Rotating before bounding: the Majorana–Hubbard model on a graph of eight sites and eight bonds

The γᵢ are Hermitian, with γᵢγⱼ + γⱼγᵢ = 2δᵢⱼ, and act on 16 states, of both fermion parities. A string is a Hermitian product such as iγ₁γ₂, and squares to 1. Enclose the lowest eigenvalue E₀ of
  (a) H = 2iγ₁γ₂ + 2iγ₂γ₃ + 2iγ₂γ₄ + 2iγ₂γ₅ + 2iγ₄γ₆ + 2iγ₅γ₆ + 2iγ₆γ₇ + 2iγ₆γ₈ + γ₂γ₄γ₅γ₆
  (b) H = iγ₁γ₂ + iγ₂γ₃ + iγ₂γ₄ + iγ₂γ₅ + iγ₄γ₆ + iγ₅γ₆ + iγ₆γ₇ + iγ₆γ₈ + γ₂γ₄γ₅γ₆

Bounds, including intermediate ones, are rounded outwards (lower ones down, upper ones up). Percentages come from the rounded numbers as printed.

(a) A sum Σ aP of mutually anticommuting strings squares to Σ a², so it is at least −√(Σ a²). Splitting the terms into such groups,
  2iγ₁γ₂ + 2iγ₂γ₃ + 2iγ₂γ₄ + 2iγ₂γ₅ ≥ −√(4 + 4 + 4 + 4) = −4
  2iγ₄γ₆ + 2iγ₅γ₆ + 2iγ₆γ₇ + 2iγ₆γ₈ ≥ −√(4 + 4 + 4 + 4) = −4
  γ₂γ₄γ₅γ₆ ≥ −1
and E₀ ≥ −9.

A unitary U = exp(iθG/2) keeps the spectrum but changes this bound, so G and θ can be chosen to improve it. A string P that anticommutes with G becomes U†PU = cP + i·sPG, where c = cos θ and s = sin θ. G = iγ₂γ₆ with c = 0.6, s = −0.8 sends
  2iγ₁γ₂ → (6i/5)γ₁γ₂ + (8i/5)γ₁γ₆, 2iγ₂γ₃ → (6i/5)γ₂γ₃ − (8i/5)γ₃γ₆, 2iγ₂γ₄ → (6i/5)γ₂γ₄ − (8i/5)γ₄γ₆, 2iγ₂γ₅ → (6i/5)γ₂γ₅ − (8i/5)γ₅γ₆, 2iγ₄γ₆ → (6i/5)γ₄γ₆ + (8i/5)γ₂γ₄, 2iγ₅γ₆ → (6i/5)γ₅γ₆ + (8i/5)γ₂γ₅, 2iγ₆γ₇ → (6i/5)γ₆γ₇ − (8i/5)γ₂γ₇, 2iγ₆γ₈ → (6i/5)γ₆γ₈ − (8i/5)γ₂γ₈
and gives H′ = (6i/5)γ₁γ₂ + (8i/5)γ₁γ₆ + (6i/5)γ₂γ₃ − (8i/5)γ₃γ₆ + (14i/5)γ₂γ₄ − (2i/5)γ₄γ₆ + (14i/5)γ₂γ₅ − (2i/5)γ₅γ₆ + (6i/5)γ₆γ₇ − (8i/5)γ₂γ₇ + (6i/5)γ₆γ₈ − (8i/5)γ₂γ₈ + γ₂γ₄γ₅γ₆.

Grouping again,
  (6i/5)γ₁γ₂ + (6i/5)γ₂γ₃ + (14i/5)γ₂γ₄ + (14i/5)γ₂γ₅ − (8i/5)γ₂γ₇ − (8i/5)γ₂γ₈ ≥ −4.867
  (8i/5)γ₁γ₆ − (8i/5)γ₃γ₆ + γ₂γ₄γ₅γ₆ + (6i/5)γ₆γ₇ + (6i/5)γ₆γ₈ ≥ −3
  −(2i/5)γ₄γ₆ − (2i/5)γ₅γ₆ ≥ −0.566
so E₀ ≥ −8.433.

For an upper bound, use the original H and start from the uniform mixture with iγ₂γ₄ = iγ₆γ₇ = −1. Apply U in turn for
  G = iγ₅γ₇, c₁ = 3/5, s₁ = 4/5
  G = iγ₃γ₄, c₂ = 4/5, s₂ = −3/5
  G = iγ₁γ₄, c₃ = 4/5, s₃ = 3/5
  G = iγ₇γ₈, c₄ = 21/29, s₄ = 20/29
Only products of the fixed strings have nonzero means in the starting state, so ⟨iγ₁γ₂⟩ = −c₂s₃ = −12/25, ⟨iγ₂γ₃⟩ = s₂ = −3/5, ⟨iγ₂γ₄⟩ = −c₂c₃ = −16/25, ⟨iγ₂γ₅⟩ = ⟨iγ₄γ₆⟩ = 0, ⟨iγ₅γ₆⟩ = −s₁ = −4/5, ⟨iγ₆γ₇⟩ = −c₁c₄ = −63/145, ⟨iγ₆γ₈⟩ = −c₁s₄ = −12/29, ⟨γ₂γ₄γ₅γ₆⟩ = −s₁c₂c₃ = −64/125. This gives ⟨H⟩ = 2·(−12/25) + 2·(−3/5) + 2·(−16/25) + 2·(−4/5) + 2·(−63/145) + 2·(−12/29) − 64/125 ≤ −7.2485.

Hence −8.433 ≤ E₀ ≤ −7.2485, a gap of 16% of the trial energy's depth below the spectrum's mean (at 0). Numerically (uncertified) E₀ ≈ −7.8641, so the upper bound has 52% of the slack.

(b) Grouping the terms,
  iγ₁γ₂ + iγ₂γ₃ + iγ₂γ₄ + iγ₂γ₅ ≥ −√(1 + 1 + 1 + 1) = −2
  iγ₄γ₆ + iγ₅γ₆ + iγ₆γ₇ + iγ₆γ₈ ≥ −√(1 + 1 + 1 + 1) = −2
  γ₂γ₄γ₅γ₆ ≥ −1
and E₀ ≥ −5.

G = iγ₂γ₆ with c = 0.6, s = −0.8 sends
  iγ₁γ₂ → (3i/5)γ₁γ₂ + (4i/5)γ₁γ₆, iγ₂γ₃ → (3i/5)γ₂γ₃ − (4i/5)γ₃γ₆, iγ₂γ₄ → (3i/5)γ₂γ₄ − (4i/5)γ₄γ₆, iγ₂γ₅ → (3i/5)γ₂γ₅ − (4i/5)γ₅γ₆, iγ₄γ₆ → (3i/5)γ₄γ₆ + (4i/5)γ₂γ₄, iγ₅γ₆ → (3i/5)γ₅γ₆ + (4i/5)γ₂γ₅, iγ₆γ₇ → (3i/5)γ₆γ₇ − (4i/5)γ₂γ₇, iγ₆γ₈ → (3i/5)γ₆γ₈ − (4i/5)γ₂γ₈
and gives H′ = (3i/5)γ₁γ₂ + (4i/5)γ₁γ₆ + (3i/5)γ₂γ₃ − (4i/5)γ₃γ₆ + (7i/5)γ₂γ₄ − (i/5)γ₄γ₆ + (7i/5)γ₂γ₅ − (i/5)γ₅γ₆ + (3i/5)γ₆γ₇ − (4i/5)γ₂γ₇ + (3i/5)γ₆γ₈ − (4i/5)γ₂γ₈ + γ₂γ₄γ₅γ₆.

Grouping again,
  (3i/5)γ₁γ₂ + (3i/5)γ₂γ₃ + (7i/5)γ₂γ₄ + (7i/5)γ₂γ₅ − (4i/5)γ₂γ₇ − (4i/5)γ₂γ₈ ≥ −2.434
  (4i/5)γ₁γ₆ − (4i/5)γ₃γ₆ + γ₂γ₄γ₅γ₆ + (3i/5)γ₆γ₇ + (3i/5)γ₆γ₈ ≥ −1.733
  −(i/5)γ₄γ₆ − (i/5)γ₅γ₆ ≥ −0.283
so E₀ ≥ −4.45.

For an upper bound, use the original H and start from the uniform mixture with iγ₂γ₄ = iγ₆γ₇ = −1. Apply U in turn for
  G = iγ₅γ₇, c₁ = 3/5, s₁ = 4/5
  G = iγ₃γ₄, c₂ = 15/17, s₂ = −8/17
  G = iγ₇γ₈, c₃ = 21/29, s₃ = 20/29
  G = iγ₁γ₄, c₄ = 15/17, s₄ = 8/17
Then ⟨iγ₁γ₂⟩ = −c₂s₄ = −120/289, ⟨iγ₂γ₃⟩ = s₂ = −8/17, ⟨iγ₂γ₄⟩ = −c₂c₄ = −225/289, ⟨iγ₂γ₅⟩ = ⟨iγ₄γ₆⟩ = 0, ⟨iγ₅γ₆⟩ = −s₁ = −4/5, ⟨iγ₆γ₇⟩ = −c₁c₃ = −63/145, ⟨iγ₆γ₈⟩ = −c₁s₃ = −12/29, ⟨γ₂γ₄γ₅γ₆⟩ = −s₁c₂c₄ = −180/289. This gives ⟨H⟩ = −120/289 − 8/17 − 225/289 − 4/5 − 63/145 − 12/29 − 180/289 ≤ −3.9354.

Hence −4.45 ≤ E₀ ≤ −3.9354, a gap of 13% of the trial energy's depth below the spectrum's mean (at 0). Numerically E₀ ≈ −4.1231, so the lower bound has 64% of the slack.